The critical coupling of a confined well on the line

A particle on the line is kept in |x| < 1, with ∂ψ/∂n = −4ψ at |x| = 1. It has H = p² − λv, with ħ = 1 and v = (1 − 2x²)². Enclose the coupling λ₁ above which it has a negative level.

Bounds are rounded outwards (lower ones down, upper ones up), and β is rounded up. Gaps and percentages come from the rounded numbers as printed.

The lowest state f is even, so work on 0 < x < 1. The wall sets f′(1) = −4f(1). Let G invert f ↦ −f″; here Gxⁿ = ((n + 6)/4 − xⁿ⁺²)/((n + 1)(n + 2)). Then 1/λ₁ is the top eigenvalue of the positive Birman–Schwinger operator K = Gv. The trace of K is (Gv)(0) = 3/4 − 2/3 + 1/3 = 5/12, so λ₁ ≥ 12/5 = 2.4.

For f > 0 and g = Kf, −g″ = vf, so Barta's inequality and the Rayleigh quotient of g give inf f/g ≤ λ₁ ≤ ∫vfg/∫vg². Integrals use ∫xⁿ = 1/(n + 1) with the weight.

With f = 1, vf = 1 − 4x² + 4x⁴ and g = (1/60)h, where h = 25 − 30x² + 20x⁴ − 8x⁶.
  (25 − 30x² + 20x⁴ − 8x⁶)(f/g − 12/5) = 72x² − 48x⁴ + 96x⁶/5 = 8x²(x² − 3)² + 56x⁶/5 ≥ 0
  ∫vfh = 25 − 130/3 + 48 − 208/7 + 112/9 − 32/11 = 6575/693
  ∫vh² = 625 − 4000/3 + 2080 − 15200/7 + 4960/3 − 10240/11 + 4864/13 − 512/5 + 256/17 = 17823181/85085
So λ₁ ≥ 12/5 = 2.4 and λ₁ ≤ 60·(6575/693)/(17823181/85085) < 2.718.

By the trace, K's other eigenvalues are at most 5/12 − 53469543/145307500 ≤ 0.049 = β. This f has ∫vf² = 1 − 4/3 + 4/5 = 7/15, and Temple's inequality for K gives λ₁ ≥ (∫vfg − β∫vf²)/(∫vg² − β∫vfg) = (1315/8316 − 0.049·(7/15))/(17823181/306306000 − 0.049·(1315/8316)) > 2.681.

So 2.681 ≤ λ₁ ≤ 2.718, a gap of 1.4% of λ₁ itself. Numerically (uncertified) λ₁ ≈ 2.7050. On the same scale the lower bounds 2.400, 2.400 and 2.681 miss it by 11%, 11% and 0.89%, and the upper by 0.48%.